A two-electron ZnO quantum dot in a magnetic field

Two electrons move in a continuous plane with ħω₀ = 0.5 meV of parabolic confinement and a perpendicular field of 0.3 T. ZnO is modelled by one band with m* = 0.3, dielectric constant 8.5 and |g*| = 2, taking 1 hartree = 27211.4 meV and μ_B = 0.057884 meV/T as exact. Is the ground state a singlet or a triplet?

Bounds on ε, on energies and on the fields at which levels change order are rounded outwards (lower ones down, upper ones up). Percentages come from the printed bounds.

In meV, ½ħω_c = 0.057884 × 0.3/0.3 = 0.0578840, ħω = √(0.5² + 0.0578840²) = 0.503339, and the effective hartree is 27211.4 × 0.3/8.5² = 112.989. So the relative motion is p² + r²/4 + λ/r with λ = √(112.989/0.503339) = 14.9826. If λ/r raises its lowest level of angular momentum m by ε, the energy is 0.503339(2 + m + ε) − 0.0578840m, less 2 × 0.057884 × 0.3 = 0.034730 for the triplets of odd m. Only m ≥ 0 can win.

In the free state, Bazley gives ε ≥ min(λ/⟨r⟩, 2), and first order ε ≤ λ⟨r⟩/(2m + 1). The tangent 1/r ≥ 3/2a − r²/2a³ leaves an oscillator.
m | ⟨r⟩ | Bazley | a | tangent | first order
0 | √(π/2) | 2.000 | 3.2 | 7.0231 + 1(√0.0855 − 1), so 6.315 | 18.778
1 | (3/2)√(π/2) | 2.000 | 3.3 | 6.8103 + 2(√0.1662 − 1), so 5.625 | 9.389
2 | (15/8)√(π/2) | 2.000 | 3.4 | 6.6100 + 3(√0.2376 − 1), so 5.072 | 7.042

Now let f be that state times n powers of r. Rayleigh–Ritz gives upper bounds, and the inner projection λ/r ≥ λ|g⟩⟨g|r|g⟩⁻¹⟨g|, on the functions g = (free Hamiltonian − energy)f, gives lower ones.
m | at λ = 0 | simple bounds | n = 8
0 | 1.007 | [4.185, 10.459] | [4.57800, 4.57801]
1 | 1.417 | [4.248, 6.144] | [4.54031, 4.54032]
2 | 1.898 | [4.450, 5.443] | [4.67195, 4.67196]
The tangent at a = 3.6 puts m = 3 above 4.641 even with the Zeeman term, and rises by about 0.24 for each further m. So the ground state is the m = 1 triplet, with the m = 0 singlet 0.03768 to 0.03770 meV higher. Of the listed m, the simple bounds would leave m = 0, 1 and 2 open.

The first five m have these energies at other fields, where a higher m may lie lower.
B (T) | ħω | λ | m = 0 | m = 1 | m = 2 | m = 3 | m = 4
0 | √(0.25 + 0²) = 0.5000 | 15.03 | [4.555, 4.556] | [4.610, 4.611] | [4.763, 4.764] | [4.994, 4.995] | [5.283, 5.284]
0.075 | √(0.25 + 0.01447²) = 0.5002 | 15.03 | [4.557, 4.558] | [4.588, 4.589] | [4.736, 4.737] | [4.944, 4.945] | [5.227, 5.228]
0.15 | √(0.25 + 0.02894²) = 0.5008 | 15.02 | [4.561, 4.562] | [4.569, 4.570] | [4.711, 4.712] | [4.897, 4.898] | [5.174, 5.175]
0.45 | √(0.25 + 0.08683²) = 0.5075 | 14.92 | [4.605, 4.606] | [4.522, 4.523] | [4.643, 4.644] | [4.740, 4.741] | [4.999, 5.000]
0.6 | √(0.25 + 0.1158²) = 0.5132 | 14.84 | [4.643, 4.644] | [4.515, 4.516] | [4.627, 4.628] | [4.681, 4.682] | [4.932, 4.933]
0.9 | √(0.25 + 0.1737²) = 0.5293 | 14.61 | [4.750, 4.751] | [4.531, 4.532] | [4.627, 4.628] | [4.597, 4.598] | [4.837, 4.838]

These selected pairs of levels provably change order:
m | n | between (T) | width/upper end | time
0 and 1 | 2 | not resolved | – | –
0 and 1 | 3 | not resolved | – | –
0 and 1 | 4 | not resolved | – | –
0 and 1 | 6 | 0.17666 and 0.17699 | 0.19% | 0.26 s
0 and 1 | 8 | 0.17688 and 0.17689 | 0.0057% | 0.17 s
1 and 3 | 8 | 1.10966 and 1.10967 | 0.00090% | 0.22 s